Casimir bounds for spins 1/2 and 1 on a 13-site fragment of the face-centred cubic lattice

Sites 1, 3, 5, 6, 8, 9, 13 have spin s = 1/2; sites 2, 4, 7, 10, 11, 12 have spin s = 1. H = Σ J Sᵢ·Sⱼ over 18 bonds:
J = 2 on 1–2, 1–4, 2–3, 3–4, 4–9, 5–7, 5–10, 6–7, 6–10, 7–9, 8–11, 8–12, 9–11, 11–13, 12–13
J = −1 on 2–4, 7–10, 11–12
Bound E₀, the lowest of its 93,312 energies, by splitting H into solvable pieces.

Bounds are rounded outwards (lower ones down, upper ones up). Gaps, the slack and its shares come from the printed numbers.

If H is a sum of pieces, E₀ is at least the sum of their lowest eigenvalues. S(A) sums the spins on the sites A, so S(A)² = Σ s(s+1) + 2Σ Sᵢ·Sⱼ. Two such spins of sizes a and b, coupled to c (written a ⊗ b → c), have S(A)·S(B) = [c(c+1) − a(a+1) − b(b+1)]/2. Images are under the 48 symmetries generated by (8 13), (5 6), (5 8)(6 13)(7 11)(10 12), (1 3) and (1 5)(2 10)(3 6)(4 7).

Minimizing each bond, E₀ ≥ −15×2×(1/2)×(1 + 1) − 3×1×1 = −33. That would need S₉·S(4,7,11) = −3×1 = −3, below its minimum −2.

A star is a site with some of its neighbours. A linear program shares the couplings among stars:
  2 S₉·S(4,7,11) ≥ −2×(1/2)×(3 + 1) = −4
  2 S₁·S(2,4) ≥ −2×(1/2)×(2 + 1) = −3; likewise S₃·S(2,4), S₅·S(7,10), S₆·S(7,10), S₈·S(11,12) and S₁₃·S(11,12)
  −S₂·S₄ ≥ −1×1 = −1; likewise S₇·S₁₀ and S₁₁·S₁₂
So E₀ ≥ −4 − 6×3 − 3×1 = −25. Triangles such as S(1,2,4)² gain nothing. Bicliques such as S(1,3)·S(2,4) gain nothing.

Any state's mean energy bounds E₀ from above. A collinear state with 2, 4, 7, 10, 11, 12 down satisfies every bond and gives −18×1 = −18. In a coupled state Sᵢ acts as gᵢS(A) (projection theorem), with g = 1 at first. Joining A to B adds the energy K times the product S(A)·S(B), where K = Σ J gᵢgⱼ over the bonds between them:
  Align S(1,3) to 1: g = 1/2.
  Align S(2,4) to 2: g = 1/2, inner bonds −1×1 = −1.
  Align S(5,6) to 1: g = 1/2.
  Align S(7,10) to 2: g = 1/2, inner bonds −1×1 = −1.
  Align S(8,13) to 1: g = 1/2.
  Align S(11,12) to 2: g = 1/2, inner bonds −1×1 = −1.
  S(8,13) with S(11,12), 1 ⊗ 2 → 1: product (2 − 2 − 6)/2 = −3, K = 4×2×(1/2)×(1/2) = 2, energy −6; g scales by (2 − 3)/2 = −1/2 and 3/2.
  S(5,6) with S(7,10), 1 ⊗ 2 → 1: product (2 − 2 − 6)/2 = −3, K = 4×2×(1/2)×(1/2) = 2, energy −6; g scales by (2 − 3)/2 = −1/2 and 3/2.
  S(1,3) with S(2,4), 1 ⊗ 2 → 1: product (2 − 2 − 6)/2 = −3, K = 4×2×(1/2)×(1/2) = 2, energy −6; g scales by (2 − 3)/2 = −1/2 and 3/2.
  S(5,6,7,10) with S(8,11,12,13), 1 ⊗ 1 → 2: product (6 − 2 − 2)/2 = 1, K = 0, energy 0; g scales by 1/2 and 1/2.
  S(1,2,3,4) with S(5,6,7,8,10,11,12,13), 1 ⊗ 2 → 3: product (12 − 2 − 6)/2 = 2, K = 0, energy 0; g scales by (2 + 2)/12 = 1/3 and 2/3.
  S(1…8,10,11,12,13) with S₉, 3 ⊗ 1/2 → 5/2: product (8.75 − 12 − 0.75)/2 = −2, K = 3×2×(1/4) = 1.5, energy −3.
So E₀ ≤ −3×1 − 3×6 − 3 = −24, with S = 5/2.

method | certified E₀ | relative gap to −24.383
18 bonds | ≥ −33.000 | 35%
+ 55 stars | ≥ −25.000 | 2.5%
+ 6 triangles | ≥ −25.000 | 2.5%
+ 3 bicliques | ≥ −25.000 | 2.5%
+ mixtures of S(A)², S(B)², S(A)·S(B) on pairs, ≤ 6 connected sites, stars or bicliques (<0.1 s) | ≥ −25.000 | 2.5%
SDP, ⟨O†O⟩ ≥ 0 for O linear in the spins (13 moments, <0.1 s) | ≥ −42.743 | 75%
SDP, O quadratic (227 moments, 0.1 s) | ≥ −24.466 | 0.34%
collinear | ≤ −18.000 | 26%
coupled | ≤ −24.000 | 1.6%
matrix-product state (49 multiplets kept, S = 5/2, 0.7 s) | ≤ −24.383 | 0

Uncertified ⟨Sᵢ·Sⱼ⟩, averaged over images, in the matrix-product state (coupled state in brackets): −0.774 (−0.750) on 1–2, −0.715 (−0.750) on 1–4, 0.979 (1.000) on 2–4, −0.598 (−0.500) on 4–9. The last split's slack, −24.383 + 25 = 0.617, divides among its pieces by how far their means in that state (from unrounded correlations) exceed their minima:
piece | mean | minimum | share with images
2 S₉·S(4,7,11) | −3.586 | −4 | 67%
2 S₁·S(2,4) | −2.977 | −3 | 22%
−S₂·S₄ | −0.9785 | −1 | 10%
Rounding makes the shares total 99%.